Two-mode Dicke model of 4 + 10 qubits

Qubits with Pauli matrices X, Y, Z form groups of N = 4 and 10, and Σₛ sums over group s. They couple to two untruncated modes through q = a + a†, q′ = b + b† and yₛ = ΣₛXᵢ/√Nₛ. In units of a's quantum,
H = a†a + b†b + 0.75Σ₁Zᵢ + Σ₂Zᵢ + 0.4qy₁ + 0.6qy₂ − 0.3q′y₁ + 0.3q′y₂.
Enclose the ground energy E over all spin sectors, and ⟨q²⟩.

Bounds are rounded outwards (lower ones down, upper ones up), and product states' energies are rounded up. Gaps come from the printed numbers.

With |A|² = A†A, a†a = |a − a†|²/4 + q²/4 − 1/2, so the commuting coordinates x = (q, q′, y₁, y₂) have the potential xᵀKx/4, with K = [1, 0, 0.8, 1.2; 0, 1, −0.6, 0.6; 0.8, −0.6, 0, 0; 1.2, 0.6, 0, 0]. The qubits' splittings are Δ = 1.5, 2. If each group were an oscillator (Holstein–Primakoff), the squared frequencies would be the eigenvalues of diag(1, 1, 1.5, 2)(K + diag(0, 0, 1.5, 2)), so z⁴ − 8.25z³ + 17.4z² − 5.05z − 0.78 = 0 and z ≈ −0.110, 0.488, 2.93, 4.94. A negative root means that ⟨X⟩ = 0 is unstable at large N, so there is no estimate. A product state with ⟨X⟩ = 0.549, 0.46, and each mode in its best Gaussian state, gives E ≤ −13.119. Ritz's method on 19305 permutation-symmetric states about ⟨X⟩ = 0 gives E ≤ −13.437, a gain of C ≈ 0.318.

From below, subtract |A|²/4 for one operator A on each mode and each qubit, as if the ground state were a Gaussian in x.
For a: A = (a − a†) + 0.599q − 0.047q′ + 0.468y₁ + 0.551y₂. Its commutator leaves (0.599 − 1)/2 = −0.2005.
For b: A = (b − b†) − 0.047q + 0.924q′ − 0.261y₁ + 0.236y₂. Its commutator leaves (0.924 − 1)/2 = −0.038.
For a qubit of group 1: A = −icY + 1.356(X − y₁/√4) + (0.451q − 0.251q′ + 1.241y₁ − 0.066y₂)/√4. Its own X has the weight 1.356 + (1.241 − 1.356)/4 = 1.32725, so c = 1.5/1.32725 ≈ 1.13016 makes the commutator supply 0.75Z. In the sum over the group, Σ(X − y/√N)² = N − y² and its cross terms cancel, so the group costs 4(c² + 1.356²)/4 ≤ 3.116.
For a qubit of group 2: A = −icY + 1.51(X − y₂/√10) + (0.658q + 0.282q′ − 0.082y₁ + 1.382y₂)/√10. Its own X has the weight 1.51 + (1.382 − 1.51)/10 = 1.4972, so c = 2/1.4972 ≈ 1.3358, and the cost is 10(c² + 1.51²)/4 ≤ 10.162.
Let W's rows be the linear forms in x that end each A. What is left of K is
K + diag(0, 0, 1.356², 1.51²) − WᵀW = [0.002625, −0.000774, 0.001666, 0.001453; −0.000774, 0.00149, −0.002225, 0.001543; 0.001666, −0.002225, 0.004786, −0.001042; 0.001453, 0.001543, −0.001042, 0.006523].
That is positive semidefinite, with the nonzero pivots 0.0026, 0.0013, 0.0013, 0.0022, so E ≥ −0.2005 − 0.038 − 3.116 − 10.162 = −13.5165.

With more digits, and with parts of W left out:
restriction | lower bound | gap/C | time
no x in the modes' A (adiabatic) | −14.120 | 2.1 | 20 ms
W diagonal | −15.054 | 5.1 | 20 ms
no q or q′ in the qubits' A | −14.022 | 1.8 | 20 ms
no y in the modes' A | −13.683 | 0.77 | 20 ms
no restriction | −13.511 | 0.23 | 20 ms

Re-optimized squares give H + 0.05q² ≥ −13.297 and H − 0.05q² ≥ −14.217. Subtracting E ≤ −13.437 and dividing shows 2.8 ≤ ⟨q²⟩ ≤ 15.6 in the ground state, where a's vacuum has 1.

With one thing changed, and C taken afresh in each row:
change | product state's ⟨X⟩ | its energy | oscillator estimate | E | gap/C
mode–qubit couplings × 0.25 | 0, 0 | −13.000000 | −13.015923 | [−13.015907, −13.015896] | 6.9e-4
× 0.5 | 0, 0 | −13.00000 | −13.06788 | [−13.06754, −13.06733] | 0.0031
× 0.75 | 0, 0 | −13.0000 | −13.1767 | [−13.1736, −13.1714] | 0.013
× 1.5 | 0.938, 0.914 | −19.195 | unstable | [−19.481, −19.239] | 5.5
× 2 | 0.981, 0.973 | −31.024 | unstable | [−31.223, −31.039] | 12
each N × 4 | 0.549, 0.46 | −52.477 | unstable | [−52.886, −52.720] | 0.68
each N × 20 | 0.549, 0.46 | −262.388 | unstable | [−262.801, −262.621] | 0.77